The saturation field of the Kondo lattice model on the sawtooth chain

Spin-½ electrons move on an infinite one-dimensional lattice with sites A and B in each cell. Each site i also has a localized spin ½, labelled i′. Each cell's bonds, with the far end's cell offset in brackets, are of two types:
  α (base): A–A(1), with t = 1
  β (teeth): A–B, B–A(1), with t = 2
Coordination numbers are 4 for A, and 2 for B.

  H = −Σ_bonds t T_ij + Σ_sites J_K S_i·S_i′,

with T_ij = Σ_σ (c†_iσ c_jσ + h.c.), n_i = n_i↑ + n_i↓ and S_i the spin at i. Here J_K = 2. There is n = 1 electron per site. A field adds −ω times the total Sᶻ. What is the least ω = ω_c at which the state with all spins up is a ground state?

Bounds are rounded outwards (lower ones down, upper ones up), and Lanczos's values of Δ up. Percentages come from the printed bounds.

A lower bound on ω_c. The polarized state cannot hop, and is an eigenstate of H with energy 0.5 per site. If one flipped spin changes H by Δ, a dilute gas of them wins for ω < −Δ. Apply S⁻_A − S⁻_B, summed over the cells R with phase exp(ikR) at k = 0. Lanczos's recursion from this state has the diagonal elements −1, −1, −1, −1, −1 and squared couplings 33, 192/11, 1649/99, ≈19.118. Numbers marked ≈ are rounded from exact fractions, which the later steps use. Two vectors give Δ = −1 − √(0 + 33) ≤ −6.7445, and further ones −8.1031, −8.5869 and −8.8535.
A larger basis has every configuration, up to translation, that H reaches in a few steps from a flip within one site. With 98 of them, the lowest Δ is about −9.231 at k = 0, −9.204 at π/6, −9.120 at π/3, −8.970 at π/2, −8.741 at 2π/3, −8.430 at 5π/6 and −8.130 at π. At k = 0 the proved bounds are:
steps | configurations | ω_c is at least
1 | 10 | 7.4641
2 | 18 | 8.6838
3 | 26 | 8.9801
4 | 34 | 9.0936
6 | 50 | 9.1787
9 | 74 | 9.2175
12 | 98 | 9.2311
The flip can also fall apart. A hole at k = 0 changes H by at most −3.6231, and a distant down electron at k = 0 by at most −5.6231, so ω_c ≥ 9.2462, which is better.

An upper bound. Spread the terms of one cell of H − ωSᶻ − μ Σ n_i over equivalent places in a cluster operator h, or in several (I, II, …). The whole is then a positive sum of symmetric copies of these, so if all spins up is lowest in each, it is an exact ground state. The table has the least ω for which this was proved, with each type of term's total shared equally and with the shares optimized. In equal sharing, each of several clusters counts once for every symmetric copy that it has per cell. Sites are named by position, so B1 is site B of cell 1.
row | sites | bonds | equal weights | optimized | excess over 9.2462 | seconds
(a) | A0 B0; A0 A1 | 1β; 1α | 12.358 | 11.291 | 22% | 0.3
(b) | A0 B0 A1 | 1α 2β | 9.282 | 9.282 | 0.39% | 0.1
(c) | A0 B0 A1 B1 | 1α 3β | 10.180 | 9.276 | 0.32% | 0.9

Row (a), with sites numbered from 1 as listed, has bonds β 12 in I and α 12 in II. At ω = 11.3 and μ = 0.001, take
  h on I = −4 T_12 + 2 S_2·S_2′ − 0.001 n_1 − 0.001 n_2 − 6.246 Sᶻ_1 − 0.005 Sᶻ_1′ − 11.3 Sᶻ_2 − 11.3 Sᶻ_2′.
  h on II = −T_12 + 2(S_1·S_1′ + S_2·S_2′)/2 − 5.054(Sᶻ_1 + Sᶻ_2)/2 − 11.295(Sᶻ_1′ + Sᶻ_2′)/2.
All spins up has −13.9275 and −7.6745. With Sᶻ lower by ½, 1, 3/2, … the lowest levels exceed that by about 0.009, 0.005, 0.01, 0.01, 8.17, 10.94, 19.94, 28.85 on I; 0.01, 0.003, 1.98, 3.86, 7.85, 10.08, 13.84, 16.35 on II. So ω_c ≤ 11.3. The table's 11.291 has a separate certificate, not shown, with less rounded coefficients.

Row (b) has bonds α 13, β 12 23. At ω = 9.29 and μ = −0.982, take
  h = −T_13 − 4(T_12 + T_23)/2 + 2(S_1·S_1′ + S_3·S_3′)/2 + 2 S_2·S_2′ + 0.982(n_1 + n_3)/2 + 0.982 n_2 − 9.29(Sᶻ_1 + Sᶻ_3)/2 − 9.29(Sᶻ_1′ + Sᶻ_3′)/2 − 9.29 Sᶻ_2 − 9.29 Sᶻ_2′.
All spins up has −15.616. The levels exceed that by about 0.002, 0.006, 0.56, 3.80, 5.25, 8.63, 10.01, 14.09, 18.88, 22.96, 29.58, 37.16. So ω_c ≤ 9.29. The table's 9.282 has a separate certificate.

Row (c) is best, and equal weights reach only 9.282. Result: 9.2462 ≤ ω_c ≤ 9.276. So no larger complex can lie more than 0.0298 per flip below the best of the trial states. The upper bound comes from row (c), by a separate certificate that is not shown.